Two-sided bounds for a Dirac particle in the exponential well

In the continuum in three dimensions (ħ = c = 1, unit mass), the radial Dirac equations are G′ + κG/r = (1 + E − V)F and F′ − κF/r = (1 − E + V)G, with V = −e^(−0.05r). Bound the lowest level above −1 for κ = −3 (3d5/2), κ = 2 (3d3/2) and κ = −4 (4f7/2). Errors are relative to the binding energy 1 − E.

Bounds are rounded outwards (lower ones down, upper ones up). Errors come from the printed numbers.

Eliminating F shows that Q = ∫[(G′ + κG/r)²/(1 + E − V) + (1 − E + V)G²] dr vanishes on an eigenfunction. Its denominator is positive for E > −1, as V ≤ 0. Completing the square with any guess y(r) for −F/G gives Q ≥ ∫(1 + y²)(L − E)G² dr, where L = V + (1 − y² + y′ − 2κy/r)/(1 + y²). So E ≥ inf L. Since Q falls as E rises, any G with Q < 0 at a trial energy under 1 puts a level below it (Talman's minimax). Averages are taken in G². From a simple start, and with coefficients from convex optimization, each step adds the term that does best and can be rounded and proved in interval arithmetic, with near ties going to the shorter formula. A few of the others, picked by rank, are compared with it, using unrounded and uncertified optima. The tables give L at a few radii, the lower bound's error, and the time to round and prove it. Errors are measured from the middle of a validated node count's interval.

Take κ = −3 (3d5/2).
1. With y = 0.24, L = V + (0.9424 + 1.44/r)/1.0576 ≥ 0.377, tightest at r ≈ 6.1.
2. Adding e^(−0.1r) removes 98% of the error. That gain would be 99% as large with r/(400 + r²) and 48% with r/(1 + r²). With y = 0.485 − 0.474e^(−0.1r), y′ + 6y/r = 2.91/r + 0.0474(r − 60)e^(−0.1r)/r and L ≥ 0.40156, tightest at r ≈ 3.0 and 7.2.
3. Adding r/√(100 + r²) removes 77% of the error. That gain would be 77% as large with e^(−0.05r) and 34% with 1/(2 + r). With y = 0.72 − 0.7116e^(−0.1r) − 0.20227r/√(100 + r²), y′ + 6y/r = 4.32/r + 0.07116(r − 60)e^(−0.1r)/r − 0.40454(350 + 3r²)/(100 + r²)^(3/2) and L ≥ 0.40196, tightest at r ≈ 4.6 and 8.8.
4. Adding r/(400 + r²) removes 81% of the error. That gain would be 78% as large with r/√(25 + r²) and 43% with r/√(4 + r²). With y = 0.83 − 0.8276e^(−0.1r) − 0.218r/√(100 + r²) − 2.7823r/(400 + r²), y′ + 6y/r = 4.98/r + 0.08276(r − 60)e^(−0.1r)/r − 0.436(350 + 3r²)/(100 + r²)^(3/2) − 13.9115(560 + r²)/(400 + r²)² and L ≥ 0.402055, tightest at r ≈ 5.4 and 9.2.
A node count gives 0.4020767 < E < 0.4020768.
step | L(3) | L(4.6) | L(6.5) | L(8.8) | L(10) | error | time
1 | 0.484 | 0.393 | 0.378 | 0.402 | 0.421 | 4.2% | 10 ms
2 | 0.40158 | 0.40190 | 0.40163 | 0.40208 | 0.40335 | 0.086% | 0.1 s
3 | 0.40259 | 0.40196 | 0.40202 | 0.40196 | 0.40207 | 0.020% | 0.2 s
4 | 0.402101 | 0.402066 | 0.402063 | 0.402057 | 0.402067 | 0.0036% | 0.2 s
G = r³ e^(−0.51r) has ⟨V⟩ ≈ −0.715344 and ⟨0.51²/(1.4075 − V)⟩ ≈ 0.122743, whose sum is below −0.5925, so E ≤ 0.4075 (0.91%). G = r³ e^(−0.925√(r² + 100)) has ⟨V⟩ ≈ −0.7211364 and ⟨(0.925r/√(100 + r²))²/(1.40219 − V)⟩ ≈ 0.1233258, whose sum is below −0.59781, so E ≤ 0.40219 (0.019%). The Schrödinger equation gives about 0.40746, rest mass included, which these bounds exclude even without the node count.

Take κ = 2 (3d3/2).
1. With y = −2.1/r + 0.2, y′ − 4y/r = 10.5/r² − 0.8/r and L ≥ 0.37, tightest at r ≈ 6.0.
2. Adding e^(−0.1r) removes 98% of the error. That gain would be 99% as large with r/(10 + r). With y = −2.05/r + 0.455 − 0.4976e^(−0.1r), y′ − 4y/r = 10.25/r² − 1.82/r + 0.04976(40 + r)e^(−0.1r)/r and L ≥ 0.39519, tightest at r ≈ 3.8 and 7.7.
3. Adding r/√(100 + r²) removes 78% of the error. That gain would be 81% as large with r e^(−0.5r). With y = −2.087/r + 0.7 − 0.7302e^(−0.1r) − 0.21586r/√(100 + r²), y′ − 4y/r = 10.435/r² − 2.8/r + 0.07302(40 + r)e^(−0.1r)/r + 0.86344(75 + r²)/(100 + r²)^(3/2) and L ≥ 0.39555, tightest at r ≈ 4.5 and 8.4.
A node count gives 0.395653 < E < 0.395654.
step | L(2) | L(4.3) | L(6.3) | L(8.6) | L(10) | error | time
1 | 0.548 | 0.392 | 0.370 | 0.394 | 0.418 | 4.2% | 50 ms
2 | 0.40070 | 0.39530 | 0.39537 | 0.39537 | 0.39652 | 0.077% | 0.1 s
3 | 0.39670 | 0.39555 | 0.39560 | 0.39556 | 0.39573 | 0.017% | 0.2 s
G = r³ e^(−0.52r) has ⟨V⟩ ≈ −0.719860 and ⟨(5/r − 0.52)²/(1.4009 − V)⟩ ≈ 0.120718, whose sum is below −0.5991, so E ≤ 0.4009 (0.87%). G = r³ e^(−0.716√(r² + 36)) has ⟨V⟩ ≈ −0.7241484 and ⟨(5/r − 0.716r/√(36 + r²))²/(1.3958 − V)⟩ ≈ 0.1199398, whose sum is below −0.6042, so E ≤ 0.3958 (0.024%).

Take κ = −4 (4f7/2).
1. With y = 0.25, L = V + (0.9375 + 2/r)/1.0625 ≥ 0.445, tightest at r ≈ 7.4.
2. Adding r/√(400 + r²) removes 96% of the error. That gain would be 99.6% as large with e^(−0.1r). With y = 0.064 + 0.522r/√(400 + r²), y′ + 8y/r = 0.512/r + 4.176(450 + r²)/(400 + r²)^(3/2) and L ≥ 0.4661, tightest at r ≈ 6.8.
3. Adding r e^(−0.2r) removes 97% of the error. That gain would be 95% as large with r/√(25 + r²). With y = 0.0006 + 0.5986r/√(400 + r²) + 0.020843r e^(−0.2r), y′ + 8y/r = 0.0048/r + 4.7888(450 + r²)/(400 + r²)^(3/2) + 0.0041686(45 − r)e^(−0.2r) and L ≥ 0.466973, tightest at r ≈ 6.0 and 10.
A node count gives 0.4669975 < E < 0.4669976.
step | L(4) | L(5.8) | L(7.9) | L(10) | error | time
1 | 0.534 | 0.459 | 0.447 | 0.464 | 4.1% | 10 ms
2 | 0.47513 | 0.46657 | 0.46633 | 0.46668 | 0.17% | 90 ms
3 | 0.467036 | 0.466974 | 0.466985 | 0.466974 | 0.0046% | 0.2 s
G = r⁴ e^(−0.55r) has ⟨V⟩ ≈ −0.670276 and ⟨0.55²/(1.4713 − V)⟩ ≈ 0.141492, whose sum is below −0.5287, so E ≤ 0.4713 (0.81%). G = r⁴ e^(−0.784√(r² + 64)) has ⟨V⟩ ≈ −0.67349865 and ⟨(0.784r/√(64 + r²))²/(1.46703 − V)⟩ ≈ 0.14052844, whose sum is below −0.53297, so E ≤ 0.46703 (0.0061%).

Without the node counts, the best bounds above put E(2) − E(−3) between −0.00664 and −0.00625, which fixes the sign of this spin–orbit splitting, and E(−4) − E(2) between 0.07117 and 0.07148.